Barta bounds for the 1sσ level of NaLi¹³⁺ at R = 0.3

An electron in ℝ³ has H = −½Δ − 11/r_A − 3/r_B in atomic units, with A and B fixed 0.3 apart. With ξ = (r_A+r_B)/0.3 and η = (r_B−r_A)/0.3, 1sσ is f(ξ)g(η), where f has no node and g has no node. We enclose its energy E without any integral.

Bounds are rounded outwards (lower ones down, upper ones up). Gaps come from the printed bounds.

The atomic ψ = exp(−11r_A) has Hψ/ψ = −121/2 − 3/r_B, which has no floor. With both cusps, exp(−11r_A − 3r_B) has Hψ/ψ = −65 − 33cos θ, where AB subtends θ at the electron, so −98 ≤ E ≤ −32.

For E = −(200/9)p², 2r_Ar_B(H−E) acts on fg as the sum of
X = −(ξ²−1)∂² − 2ξ∂ + p²(ξ²−1) − 4.2ξ and Y = −(1−η²)∂² + 2η∂ + p²(1−η²) − 2.4η.
X's lowest eigenvalue α and Y's lowest β grow with p and cancel at 1sσ, so α + β ≥ 0 at some p proves E ≥ −(200/9)p². By Barta's inequality they lie within the ranges of Xf/f and Yg/g for positive trial functions.

From below, take p = 1.79, t = (ξ−1)/(ξ+1) in [0,1), and f = (ξ+1)^(0.174) e^(−1.79ξ)h(t). Then Xf/f has the term (3.58×1.174 − 4.2)ξ ≥ 0.00292, and the rest is −0.7969 − 0.0303t − [t(1−t)²h″ + (1 − 8.812t + 0.652t²)h′]/h. Put h = exp(∫v dt) with v = 0.004. That makes the rest
−0.8009 + 0.0050t − 0.0026t² − (2×10⁻⁵)t³,
whose turning and end values are −0.8009 at t = 0, −0.7986 at 0.95 and −0.7986 at 1. Adding the ξ term's 0.00292, α ≥ −0.798.
Put g = exp(∫v dη) with v = 1.37 + 0.402η − 0.17η². Then Yg/g = 3.2041 − 2.4η − 3.2041η² − (1−η²)(2.2789 + 0.7615η − 0.3042η² − 0.1367η³ + 0.0289η⁴) + 2η(1.37 + 0.402η − 0.17η²)
= 0.9252 − 0.4215η + 0.1830η² + 0.5582η³ − 0.3331η⁴ − 0.1367η⁵ + 0.0289η⁶,
whose turning and end values are 0.8040 at η = −1, 1.0970 at −0.53, 0.8050 at 0.53, 0.8183 at 0.85 and 0.8040 at 1. So β ≥ 0.804, α + β ≥ 0.006, and E ≥ −(200/9)(1.79)² ≥ −71.21. Here and below, coefficients are shown rounded, but each step and value uses the exact ones.

From above, take p = 1.775, and f = (ξ+1)^(0.18) e^(−1.775ξ). Then Xf/f has the term (3.55×1.18 − 4.2)ξ ≤ −0.011, and the rest is −0.819 − 0.0324t, which runs from −0.8190 at t = 0 to −0.8514 at 1. Adding the ξ term's −0.011, α ≤ −0.830.
Put g = exp(∫v dη) with v = 1.46 + 0.21η − 0.07η². Then Yg/g = 3.1506 − 2.4η − 3.1506η² − (1−η²)(2.3416 + 0.4732η − 0.1603η² − 0.0294η³ + 0.0049η⁴) + 2η(1.46 + 0.21η − 0.07η²)
= 0.8090 + 0.0468η − 0.2287η² + 0.3626η³ − 0.1652η⁴ − 0.0294η⁵ + 0.0049η⁶,
whose turning and end values are 0.0400 at η = −1, 0.8120 at 0.15, 0.8094 at 0.51, 0.8101 at 0.73 and 0.8000 at 1. So β ≤ 0.813, α + β ≤ −0.017, and E ≤ −(200/9)(1.775)² ≤ −70.01.

At p = 1.79, α's floor −0.798 becomes −0.825 without the coefficient 0.004. At p = 1.79, β's floor 0.804 becomes −1.94 without the coefficient 1.37, 0.00 without the coefficient 0.402 and 0.46 without the coefficient −0.17. Without (ξ+1)^(0.174), Xf/f would fall like −0.62ξ and give no bound.

Tuning p and the polynomials in the two exponents, of the listed degrees in t and η, gives these bounds on E. It starts from a fit to the finite-difference results below. The slack is how far the floors lie under α and β at the true p.
degrees | lower | upper | gap/(−E) | slack under α, β | time
0, 0 | −226 | −33 | 273% | 0.03, 3 | 9 ms
0, 1 | −98.1 | −69.5 | 40% | 0.03, 0.8 | 60 ms
1, 2 | −73.1 | −70.2 | 4.1% | 0.0002, 0.1 | 0.1 s
1, 3 | −71.06 | −70.51 | 0.78% | 0.0002, 0.02 | 90 ms
2, 4 | −70.693 | −70.602 | 0.13% | 3×10⁻⁶, 0.003 | 90 ms
3, 6 | −70.6418 | −70.6364 | 0.0076% | <10⁻⁶, 0.0001 | 0.2 s
4, 8 | −70.63973 | −70.63926 | 0.00067% | <10⁻⁶, 1×10⁻⁵ | 0.1 s

Finite differences, uncertified, give E ≈ −70.6395 and α = −β ≈ −0.8157. At degree 3, the best Yg/g touches its floor at −1.00 (weight 0.03), 0.54 (weight 0.61) and 1.00 (weight 0.36), the weights being the Lagrange multipliers of the search for the highest floor. As a distribution these have ⟨η⟩ = 0.66 and ⟨η²⟩ = 0.57, against the true 0.67 and 0.56.